Two-electron density-matrix bounds for triplet TiNH, (8e, 9o)

The model geometry, chosen for the triplet, is linear, with these bond lengths in Å: Ti–N 1.67; N–H 1.03. H is the Coulomb Hamiltonian of 8 electrons in the 9 natural orbitals of a ³A₂ CASSCF/def2-SVP solution, with 11 inner orbitals (7 a₁, 2 b₁, 2 b₂) kept full. This finite model is defined by its integrals in double precision, and its lower bounds say nothing about the continuum.

Orbitals (C2v labels; main atomic weights; outer means beyond the valence shells):
1 (a₁): σ(Ti–N); N 2p 46%, N 2s 29%
2 (b₁), 3 (b₂): π(Ti–N); N 2p 73%, Ti 3d 25%
4 (a₂): Ti 3dδ
5 (a₁): Ti 4sσ
6 (b₁), 7 (b₂): π*(Ti–N); Ti 3d 63%, N 2p 27%, non-valence 10%
8 (a₁): σ*(Ti–N); Ti 3d 54%, N 2s 9%, non-valence 22%
9 (a₁): partly outer σ

The determinant Φ with occupations |222110000⟩ and unpaired spins up lies at −903.2171 hartree. E is H's lowest triplet eigenvalue, in millihartree (mEh) from there, and −E will be called the correlation energy. How closely does each positivity condition bound E, and what does it forbid?

Energy bounds are rounded outwards (lower ones down, upper ones up). The gaps and percentages that follow come from the printed numbers, and are rounded down where marked ≥.

⟨H⟩ is linear in the one- and two-electron density matrices (the moments), so its minimum under conditions that every state obeys is a lower bound, here certified in interval arithmetic. The minimizing moments are called the optimum. With annihilators a, occupations n = a†a and their total N, ⟨B†B⟩ ≥ 0 for any linear combination B of monomials aa (D), a†a† (Q) or a†a (G). For aaa (T1) or a†aa (T2), the three-electron terms cancel in ⟨B†B + BB†⟩ ≥ 0. T2′ is ⟨B†B + CC†⟩ ≥ 0, where C is of type a†aa and B adds single annihilators to it. The moments are averaged over the triplet (Ψ's below, too), and obey the sum rules ⟨S²⟩ = 2 and ⟨X(N − 8)⟩ = 0 for X = 1 or a†a. So the 8 electrons form 9 singlet and 19 triplet pairs, and the 10 holes 14 and 31. The 498 distinct moments fill blocks of these sizes.
operators | A₁ | A₂ | B₁ | B₂
D, Q, spin 0 | 17 | 8 | 10 | 10
D, Q, spin 1 | 8 | 8 | 10 | 10
G, spin 0 | 25 | 16 | 20 | 20
G, spin 1 | 25 | 16 | 20 | 20
T1, spin 1/2 | 64 | 56 | 60 | 60
T1, spin 3/2 | 16 | 24 | 22 | 22
T2, spin 1/2 | 196 | 169 | 182 | 182
T2, spin 3/2 | 80 | 80 | 82 | 82

H couples Φ by V = 240 mEh to a function with occupations |211111100⟩ that lies Δ = 1114 above it, so those two alone reach about Δ/2 − √(V² + Δ²/4) = −50. Full CI (1,904 ³A₂ functions) gives a state Ψ with the leading weights |222110000⟩ 0.914, |211111100⟩ 0.021, |220110200⟩ 0.014, |202112000⟩ 0.014, |112111010⟩ 0.0091, |121110110⟩ 0.0091 and occupations 1.966, 1.931, 1.931, 1.000, 0.999, 0.069, 0.069, 0.030, 0.006. Ψ proves E ≤ −132.776 and is numerically exact, so a lower bound's gap to that is its own slack. Among cheaper upper bounds, CISD (146 functions) gives −119.2, CISDT (624 functions) gives −125.9 and CISDTQ (1,335 functions) gives −131.52, with excitations counted by orbital occupations.

In the ladder, Pauli caps each spin orbital at one electron. An eigenvalue is the least value of a condition's mean square over B with coefficients of norm 1, and the last column has those below −10⁻⁵ of the next two conditions, at each optimum.
conditions | E ≥ | gap | gap over −E | seconds | eigenvalues
D | −3221 | 3088.224 | 2326% | 0.2 | Q −2.9, G −12
D+Pauli | −3119 | 2986.224 | 2249% | 0.2 | Q −1.0, G −5.3
DQ | −1720 | 1587.224 | 1195% | 0.3 | G −3.0, T1 −0.50
DG | −153.7 | 20.924 | 16% | 0.4 | Q −0.12, T1 −0.12
DQG | −150.53 | 17.754 | 13% | 0.5 | T1 −0.011, T2 −0.022
DQG+T1 | −143.18 | 10.404 | 7.8% | 1.3 | T2 −0.020, T2′ −0.022
DQG+T2 | −136.58 | 3.804 | 2.9% | 7.5 | T1 −0.00032, T2′ −0.0018
DQG+T1+T2 | −136.53 | 3.754 | 2.8% | 8.6 | T2′ −0.0017
DQG+T1+T2′ | −134.568 | 1.792 | 1.3% | 9.1 | –

D alone lets orbital 4 [Ti 3dδ] hold 3.89 electrons, and Pauli closes 3.3% of the D gap.

The D+Pauli optimum violates Q, for example on orbital 4 [Ti 3dδ]. For B = a†₄↑a†₄↓, B†B = (1−n₄↑)(1−n₄↓) = 1 − n₄↑ − n₄↓ + n₄↑n₄↓ has the rounded mean 0.000 in Ψ, but −1.000 in that optimum. In all, Q closes 47% of the D+Pauli gap. Imposing this inequality alone gives E ≥ −2952, or 12% of the gain from Q.

The DQ optimum violates G, for example on orbitals 2 [π(Ti–N)] and 4 [Ti 3dδ]. For B = a†₄↑a₂↓, B†B = n₂↓(1−n₄↑) = n₂↓ − n₂↓n₄↑ has the mean 0.482 in Ψ, but −0.650 in that optimum. In all, G closes 99% of the DQ gap. Imposing this inequality alone gains next to nothing. All of G on these 2 orbitals gives E ≥ −1714, or 0.4% of the gain from G.

The DG optimum violates Q, for example on orbitals 3 [π(Ti–N)] and 5 [Ti 4sσ]. Take B₁ = a†₃↑a†₃↓ and B₂ = a†₅↑a†₅↓.
rounded mean of | Ψ | DG
B₁†B₁ = (1−n₃↑)(1−n₃↓) = 1 − n₃↑ − n₃↓ + n₃↑n₃↓ | 0.017 | 0.017
B₂†B₂ = (1−n₅↑)(1−n₅↓) = 1 − n₅↑ − n₅↓ + n₅↑n₅↓ | 0.001 | −0.015
B₁†B₂ = a₃↓a₃↑a†₅↑a†₅↓ = a†₅↑a†₅↓a₃↓a₃↑ | 0.000 | −0.058
The last column's −0.015 for B₂ is already impossible, and the cross term makes it worse. For B = B₁ + B₂, ⟨B†B⟩ = 0.017 − 0.015 − 2×0.058 = −0.114, against 0.018 in Ψ. In all, Q closes 15% of the DG gap. Imposing this 2×2 block alone gives E ≥ −153.4, or 9.5% of the gain from Q. All of Q on these 2 orbitals gives E ≥ −153.4, or 9.5% of that gain.

The DQG optimum violates T1, for example on orbitals 2, 3 [π(Ti–N)], 6, 7 [π*(Ti–N)] and 9 [partly outer σ]. Take B₁ = a₉↑a₇↑a₆↑ and B₂ = a₉↑a₃↑a₂↑ (braces are anticommutators).
rounded mean of | Ψ | DQG
{B₁†, B₁} = n₆↑n₇↑n₉↑ + (1−n₆↑)(1−n₇↑)(1−n₉↑) = 1 − n₆↑ − n₇↑ − n₉↑ + n₆↑n₇↑ + n₆↑n₉↑ + n₇↑n₉↑ | 0.934 | 0.924
{B₂†, B₂} = n₂↑n₃↑n₉↑ + (1−n₂↑)(1−n₃↑)(1−n₉↑) | 0.008 | 0.001
{B₁†, B₂} = [n₉↑ + (1−n₉↑)]a†₆↑a†₇↑a₃↑a₂↑ = a†₆↑a†₇↑a₃↑a₂↑ | 0.059 | 0.066
In the last column the cross term's size exceeds the Cauchy–Schwarz limit √(0.924×0.001) = 0.030. For B = B₁ − 10B₂, ⟨B†B + BB†⟩ = 0.924 + 100×0.001 − 20×0.066 = −0.296, against 0.554 in Ψ. In all, T1 closes 41% of the DQG gap. Imposing this 2×2 block alone gives E ≥ −150.39, or 1.9% of the gain from T1. All of T1 on these 5 orbitals gives E ≥ −150.07, or 6.3% of that gain.

The DQG optimum violates T2, for example on orbitals 1 [σ(Ti–N)], 6 [π*(Ti–N)] and 9 [partly outer σ]. Take B₁ = a†₆↑a₉↑a₁↑ and B₂ = a†₆↓a₉↑a₁↓.
rounded mean of | Ψ | DQG
{B₁†, B₁} = n₁↑(1−n₆↑)n₉↑ + (1−n₁↑)n₆↑(1−n₉↑) = n₆↑ − n₁↑n₆↑ + n₁↑n₉↑ − n₆↑n₉↑ | 0.0035 | −0.0004
{B₂†, B₂} = n₁↓(1−n₆↓)n₉↑ + (1−n₁↓)n₆↓(1−n₉↑) | 0.0034 | −0.0008
{B₁†, B₂} = −[n₉↑ + (1−n₉↑)]a†₁↑a†₆↓a₆↑a₁↓ = −a†₁↑a†₆↓a₆↑a₁↓ | −0.0013 | −0.0027
The last column's −0.0008 for B₂ is already impossible, and the cross term makes it worse. For B = B₁ + B₂, ⟨B†B + BB†⟩ = −0.0004 − 0.0008 − 2×0.0027 = −0.0066, against 0.0043 in Ψ. In all, T2 closes 79% of the DQG gap. Imposing this 2×2 block alone gives E ≥ −150.34, or 1.4% of the gain from T2. All of T2 on these 3 orbitals gives E ≥ −150.17, or 2.6% of that gain.

The DQG+T1 optimum violates T2, for example on orbitals 5 [Ti 4sσ] and 9 [partly outer σ]. For B = a†₉↓a₉↑a₅↓, {B†, B} = n₅↓n₉↑(1−n₉↓) + (1−n₅↓)(1−n₉↑)n₉↓ = n₉↓ + n₅↓n₉↑ − n₅↓n₉↓ − n₉↑n₉↓ has the mean 0.0006 in Ψ, but −0.0008 in that optimum. In all, T2 closes 64% of the DQG+T1 gap. Imposing this inequality alone gives E ≥ −143.14, or 0.6% of the gain from T2. All of T2 on these 2 orbitals gives E ≥ −143.12, or 0.9% of that gain.

T2′ closes 52% of the DQG+T1+T2 gap. Its eigenvalue −0.0017 at that optimum belongs to B = 0.90 a₈↑ − 0.15 a₉↑ − 0.10 n₅↓a₅↑ + …

The optima's moments, here and above, are uncertified. In this selection, n with no arrow counts both spins, and S is an orbital's spin.
rounded mean of | Ψ | DQG+T1+T2′ | DQG+T1 | DQG | DQ
n₁ | 1.966 | 1.965 | 1.963 | 1.964 | 0.963
n₂, n₃ | 1.931 | 1.927 | 1.916 | 1.913 | 0.945
n₄ | 1.000 | 1.000 | 0.983 | 0.982 | 1.000
n₅ | 0.999 | 1.000 | 1.018 | 1.010 | 0.994
n₆, n₇ | 0.069 | 0.073 | 0.081 | 0.085 | 0.781
n₈ | 0.030 | 0.031 | 0.035 | 0.036 | 0.595
n₉ | 0.006 | 0.006 | 0.008 | 0.013 | 0.996
a†₆↑a†₆↓a₂↓a₂↑ | −0.118 | −0.120 | −0.129 | −0.135 | −0.008
a†₈↑a†₈↓a₁↓a₁↑ | −0.053 | −0.053 | −0.059 | −0.054 | −0.003
a†₉↑a†₉↓a₁↓a₁↑ | −0.045 | −0.045 | −0.052 | −0.062 | −0.001
S₄·S₅ | 0.249 | 0.249 | 0.244 | 0.245 | 0.000
S₂·S₆ | −0.021 | −0.020 | −0.021 | −0.021 | 0.763

So −134.568 ≤ E ≤ −132.776. CISD provably holds at least 119.2/150.53 ≥ 79.1% of the correlation energy by DQG, and 119.2/134.568 ≥ 88.5% by DQG+T1+T2′.